14 strictly correlated electrons in a dome-shaped dot with a Gaussian core

In the continuous plane, 14 electrons have a density ρ that is the sum of a part ∝ exp(−r²), holding 0.5, and a part ∝ √(1 − r²/16) for r < 4, holding 13.5. Pairs at distance d repel with w = 1/√(d² + 0.25). V is the least mean repulsion of any plan, a joint distribution of the 14 positions with density ρ.

Bounds on V are rounded outwards (lower ones down, upper ones up), and percentages come from the printed numbers unless stated otherwise.

A first bound uses only ∫r²ρ = 0.5·1 + 13.5·6.4 = 86.9. As Σ_{i<j} d² = 14Σ|r_i|² − |Σr_i|², the mean d² of the 91 pairs is at most (2/13)·86.9 ≈ 13.4, and since w is falling and convex in d², V is at least 91 times w at that d²: V ≥ 24.6.

Upper bounds. The mean number N(r) within r is 1, 2, … at r = 0.784, 1.15, 1.45, 1.71, 1.95, 2.17, 2.38, 2.59, 2.78, 2.98, 3.18, 3.39, 3.63. Cut ρ into 2800 thin annuli of equal weight, deal them into 200 equally likely configurations, optimize each one's angles and rotate it at random. Placing electrons at N(r) = t, 1 + t, 2 + t, … for 0 < t < 1 gives V ≤ 31.3360, the zigzag t, 2 − t, 2 + t, 4 − t, 4 + t, … gives 31.2933, and annealing the deal gives 31.2761 (11 s).

Lower bounds. Suppose w ≥ g = u(r) + u(r′) + Σ_{l≤L} K_l(r, r′) cos lθ at all radii and mutual angles θ, where each kernel K_l is positive semidefinite. Summed over all pairs and self-pairs, its term is a sum of squared multipole moments, which average at least those of ρ (zero for l > 0). So V ≥ 13∫ρu + ½∬ρρK₀ − ½Σ∫ρK_l(r, r). A semidefinite program finds g in 20 radial splines, and interval arithmetic checks it everywhere, lowering it slightly where needed. Gaps to the best plan are relative to its repulsion:
L | unknowns | V ≥ | gap | time | g at r = r′ = 2.4
0 | 210 | 21.6141 | 31% | 6 s | 0.207
1 | 420 | 27.5610 | 12% | 9 s | 0.291 + 0.124 cos θ
2 | 630 | 29.7566 | 4.9% | 8 s | 0.339 + 0.193 cos θ + 0.062 cos 2θ
3 | 840 | 30.6696 | 1.9% | 10 s | 0.369 + 0.238 cos θ + 0.097 cos 2θ + 0.033 cos 3θ
4 | 1050 | 31.0506 | 0.72% | 11 s | 0.390 + 0.270 cos θ + 0.124 cos 2θ + 0.054 cos 3θ + 0.018 cos 4θ
6 | 1470 | 31.2459 | 0.097% | 18 s | 0.411 + 0.304 cos θ + 0.152 cos 2θ + 0.077 cos 3θ + 0.036 cos 4θ + 0.015 cos 5θ + 0.004 cos 6θ
8 | 1890 | 31.2548 | 0.068% | 26 s | 0.414 + 0.310 cos θ + 0.157 cos 2θ + 0.081 cos 3θ + 0.040 cos 4θ + 0.018 cos 5θ + 0.006 cos 6θ + 0.001 cos 7θ
12 | 2730 | 31.2554 | 0.066% | 40 s | 0.414 + 0.310 cos θ + 0.156 cos 2θ + 0.081 cos 3θ + 0.040 cos 4θ + 0.018 cos 5θ + 0.006 cos 6θ + 0.002 cos 7θ
Terms of g under 0.0005 in size are left out.

So 31.2554 ≤ V ≤ 31.2761. What follows is uncertified. In the best plan, multipole fluctuations account for 3% of the unrounded gap (l = 0), 5% (l = 1), 7% (l = 2), 5% (l = 3), 3% (l = 4), 4% (l = 5), 2% (l = 6) and 2% (l = 7). The rest is any other l, w − g on the plan's pairs, and discretization.

The bound's derivative approximates the Kantorovich potential v = δV/δρ; a trap −v would balance the repulsion. The last three columns are averages over the best plan, for an electron at r and for the count within r:
r | N(r) | ρ | v − v(3.9) | outward force | distance to nearest neighbour | count's variance
0.34 | 0.20 | 0.54 | 2.88 | 0.23 | 1.5 | 0.2
0.6 | 0.60 | 0.51 | 2.80 | 0.38 | 1.5 | 0.2
1.2 | 2.16 | 0.42 | 2.49 | 0.64 | 1.5 | 0.6
1.6 | 3.57 | 0.38 | 2.21 | 0.78 | 1.5 | 0.3
1.9 | 4.79 | 0.36 | 1.96 | 0.89 | 1.6 | 0.3
2.2 | 6.13 | 0.34 | 1.68 | 0.99 | 1.6 | 0.5
2.5 | 7.58 | 0.31 | 1.37 | 1.0 | 1.7 | 0.3
2.8 | 9.08 | 0.29 | 1.05 | 1.1 | 1.7 | 0.8
3.1 | 10.59 | 0.25 | 0.743 | 1.0 | 1.9 | 0.6
3.4 | 12.03 | 0.21 | 0.447 | 0.94 | 2.0 | 0.5
3.7 | 13.26 | 0.15 | 0.174 | 0.86 | 2.0 | 0.3
3.9 | 13.85 | 0.090 | 0 | 0.81 | 2.1 | 0.1

How closely the rounded series for g follow w at r = r′ = 2.4 (rounded and not yet lowered, they can slightly exceed it):
θ | w | L = 1 | L = 2 | L = 4 | L = 12
15° | 1.248 | 0.411 | 0.579 | 0.805 | 0.930
30° | 0.747 | 0.398 | 0.537 | 0.677 | 0.717
45° | 0.525 | 0.379 | 0.475 | 0.525 | 0.525
60° | 0.408 | 0.353 | 0.405 | 0.400 | 0.406
75° | 0.337 | 0.323 | 0.335 | 0.323 | 0.337
90° | 0.291 | 0.291 | 0.277 | 0.284 | 0.292
105° | 0.260 | 0.259 | 0.235 | 0.260 | 0.260
120° | 0.239 | 0.229 | 0.212 | 0.238 | 0.238
150° | 0.214 | 0.184 | 0.203 | 0.209 | 0.215
180° | 0.207 | 0.167 | 0.208 | 0.208 | 0.205

Each program's dual is a relaxed pair distribution. In any plan 14 + 2⟨Σ_{i<j} cos lθ⟩ is a mean square, but these distributions need to keep it nonnegative only for l ≤ L:
l | L = 1 | L = 2 | L = 4 | L = 12 | plan
1 | 0.3 | 0.1 | 0.3 | 0.3 | 0.2
2 | −162 | 1.4 | 0.4 | 0.7 | 0.7
3 | 52 | −152 | 1.6 | 0.7 | 0.7
4 | 177 | 61 | 7 | 6 | 6
5 | −45 | 31 | −99 | 9 | 7
6 | −129 | 152 | 74 | 4 | 5